Finite-size gap criteria for a 5-state chain with a matrix-product ground state

On an infinite chain with the states |0⟩, |1⟩, |2⟩, |3⟩, |4⟩, Ω has amplitudes ⋯A(s₁)A(s₂)⋯, where
A(0) = [[0,0,2], [−1,0,0], [0,−2,0]]
A(1) = [[0,0,2], [3,0,0], [0,2,0]]
A(2) = [[2,0,0], [0,3,0], [0,0,−2]]
A(3) = [[0,1,0], [0,0,−1], [−3,0,0]]
A(4) = [[2,0,0], [0,2,0], [0,0,1]]
In H = Σhᵢ, each h projects 2 adjacent sites on the kernel of their density matrix in Ω. Bound the bulk gap Δ.

All bounds are rounded outwards (lower ones down, upper ones up). The percentage width comes from the printed bounds.

The entries of A(s₁)A(s₂) give the 2-site states that occur in Ω:
(1,1): −6|03⟩ − 6|13⟩ + 4|22⟩ + 4|24⟩ − |30⟩ + 3|31⟩ + 4|42⟩ + 4|44⟩
(1,2): −4|00⟩ + 4|01⟩ − 4|10⟩ + 4|11⟩ + 2|23⟩ + 3|32⟩ + 2|34⟩ + 2|43⟩
(1,3): −4|02⟩ + 2|04⟩ − 4|12⟩ + 2|14⟩ + 4|20⟩ + 4|21⟩ − |33⟩ + 4|40⟩ + 4|41⟩
(2,1): −2|02⟩ − 2|04⟩ + 6|12⟩ + 6|14⟩ − 3|20⟩ + 9|21⟩ + 3|33⟩ − 2|40⟩ + 6|41⟩
(2,2): −|03⟩ + 3|13⟩ + 9|22⟩ + 6|24⟩ + 2|30⟩ − 2|31⟩ + 6|42⟩ + 4|44⟩
(2,3): −2|00⟩ − 2|01⟩ + 6|10⟩ + 6|11⟩ − 3|23⟩ + 2|32⟩ − |34⟩ − 2|43⟩
(3,1): 2|00⟩ − 6|01⟩ − 2|10⟩ + 6|11⟩ + 6|23⟩ − 6|32⟩ − 6|34⟩ − 3|43⟩
(3,2): −6|02⟩ − 4|04⟩ + 6|12⟩ + 4|14⟩ + 4|20⟩ − 4|21⟩ − 3|33⟩ − 2|40⟩ + 2|41⟩
(3,3): 2|03⟩ − 2|13⟩ + 4|22⟩ − 2|24⟩ − 6|30⟩ − 6|31⟩ − 2|42⟩ + |44⟩
They span 9 of 25 dimensions. Products of length 2 span all 3×3 matrices and 3 sites have exactly 9 zero-energy states. So on any longer stretch those differ only by their end indices, and Ω is the infinite chain's only one. The range of h is the orthogonal complement, spanned by these vectors:
2|00⟩ + |01⟩ − |10⟩ + |11⟩ − |23⟩ + |34⟩ − 2|43⟩; |01⟩ − |23⟩ − 3|34⟩ + 2|43⟩; |00⟩ + 3|01⟩ + |10⟩ + |23⟩ − |34⟩ − 2|43⟩; |00⟩ − |01⟩ + |10⟩ − |11⟩ + 3|23⟩ + 4|32⟩ − |34⟩; 2|00⟩ − |01⟩ + 2|10⟩ + |11⟩ + 2|23⟩ + 2|34⟩ + 4|43⟩
|02⟩ − |04⟩ + 2|20⟩ + 2|33⟩; |04⟩ + 2|12⟩ − |14⟩ + 2|40⟩; |02⟩ − 2|04⟩ − |12⟩ + 2|14⟩ + |40⟩ − |41⟩; |02⟩ + |04⟩ + |20⟩ + |21⟩ − 2|33⟩ − 2|40⟩; 2|04⟩ + |12⟩ + 2|14⟩ + |40⟩ − 2|41⟩; 2|02⟩ + |14⟩ − |20⟩ − |21⟩ − 2|33⟩ + |40⟩ + 2|41⟩
|24⟩ − |42⟩; 2|13⟩ − 2|30⟩ + 2|31⟩ − |42⟩ + 2|44⟩; 4|03⟩ − |13⟩ + |22⟩ + |24⟩ − |30⟩ + 3|31⟩; |03⟩ + |13⟩ − 4|22⟩ + 3|24⟩ − 3|30⟩ − |31⟩ + 2|42⟩ + 2|44⟩; |13⟩ + |22⟩ + 2|24⟩ − 4|30⟩ + 2|31⟩ + 2|42⟩ − 6|44⟩

H² is H plus anticommutators, and only those of overlapping terms can be negative. Projectors obey {h₁,h₂} ≥ −c(h₁ + h₂), where c² is the largest eigenvalue x < 1 of h₁h₂. Its distinct blocks with such an x above 0:
On the 41 states connected to |000⟩ h₁ and h₂ have ranks 26 and 26; x = 0.8666
On the 42 states connected to |002⟩ h₁ and h₂ have ranks 27 and 27; x = 0.8438
On the 42 states connected to |003⟩ h₁ and h₂ have ranks 27 and 27; x = 0.8685
So c ≤ 0.932: H² ≥ (1 − 2c)H has coefficient −0.864 and fails.

Finite-size criteria. Let εₘ be the least nonzero level of m consecutive terms. Here ε₃ ≥ 0.0663, so for weights wⱼ the translates of (Σwⱼhⱼ)² sum to at least ε₃(Σwⱼ)²H/3, by Cauchy–Schwarz. That sum counts the products of terms n apart with weight qₙ = Σwⱼwⱼ₊ₙ. Compared with q₁H², it lacks only products of commuting terms, which are ≥ 0, and h² = h bounds its excess.
Knabe's flat weights: w = (1, 1, 1), q = (3, 2, 1), so 2H² + H ≥ (3²/3)·0.0663H, which is empty unless ε₃ > 1/3.
Gosset and Mozgunov's j(m + 1 − j): w = (3, 4, 3), q = (34, 24, 9), so 24H² + 10H ≥ (10²/3)·0.0663H, which is empty unless ε₃ > 3/10.

The transfer map E(X) = ΣA(s)XA(s)ᵀ is [[8,1,8], [10,13,1], [9,8,5]] on X₁₁,X₂₂,X₃₃ and [[10,−1,4], [8,−4,3], [−3,0,−2]] on X₁₂,X₂₃,X₃₁ (likewise transposed). From (x³ − 4x² − 32x − 25)²(x³ − 26x² + 119x − 119) = 0 its top eigenvalue is λ = 20.47, with left eigenvector L = diag(1, 0.7387, 0.5649) and right R = diag(1, 1.522, 1.369). The next in modulus is 8.25, so the correlation length is 1.10.

One site has density matrix [[0.1627,−0.0030,0,0,0], [−0.0030,0.2624,0,0,0], [0,0,0.2902,0,0.1551], [0,0,0,0.1284,0], [0,0,0.1551,0,0.1563]]. A single mode Σₓe^(ikx)(Oₓ − ⟨O⟩)Ω is orthogonal to Ω, so Δ is at most its energy f/S, where f and S are the Fourier sums over all x of ⟨O₀†HOₓ⟩ and of the connected Cₓ = ⟨O₀†Oₓ⟩. Cₓ and S come from unrounded values. The 9 best distinct bounds from the |s⟩⟨t|, with k the best multiple of π/2 or π/3 for each O:
O | ⟨O⟩ | C₀, C₁, C₂ | f | k | S | Δ ≤
|1⟩⟨0| | −0.00303 | 0.163, −0.0245, −0.00101 | 0.1262 − 0.01706 cos k | π | 0.2096 | 0.684
|1⟩⟨1| | 0.262 | 0.194, −0.00206, −0.00111 | 0.1837 − 0.01631 cos k | 0 | 0.1865 | 0.898
|1⟩⟨2| | 0 | 0.290, −0.00217, 0.00706 | 0.1925 − 0.05029 cos k | 0 | 0.3067 | 0.464
|1⟩⟨3| | 0 | 0.128, −0.0127, 0.00253 | 0.1021 − 0.01516 cos k | π | 0.1594 | 0.736
|1⟩⟨4| | 0 | 0.156, 0.0366, 0.00924 | 0.09862 + 0.004092 cos k | 0 | 0.2616 | 0.393
|2⟩⟨0| | 0 | 0.163, −0.0314, 0.00602 | 0.1558 − 0.01931 cos k | π | 0.2370 | 0.739
|2⟩⟨1| | 0 | 0.262, −0.00217, 0.00706 | 0.250 − 0.0486 cos k | 0 | 0.279 | 0.722
|2⟩⟨2| | 0.290 | 0.206, 0.0142, 0.00572 | 0.2498 − 0.01704 cos k | 0 | 0.2492 | 0.935
|2⟩⟨4| | 0.155 | 0.132, 0.0250, 0.00252 | 0.13773 + 0.019918 cos k | 0 | 0.18808 | 0.839
Optimizing a plane wave of one tensor B that replaces the A's on 1, 2, 3 sites (36, 180, 900 parameters, 5 s) gives Δ ≤ 0.0888, 0.0703, 0.0693 at k = 0.

The lower bounds from each length follow, but no length makes a finite-size criterion positive. A semidefinite program also finds a γ for which H² − γH splits into positive m-term pieces and positive distant products, so Δ ≥ γ.
m | largest matrix | εₘ ≥ | unknowns in the program | γ | seconds
2 | 42 | 0.0680 | 51 | fails (≈ −0.50) | 0.04
3 | 209 | 0.0663 | 2301 | 0.0451 | 7

So 0.0451 ≤ Δ ≤ 0.0693, a width of 35% of the upper bound.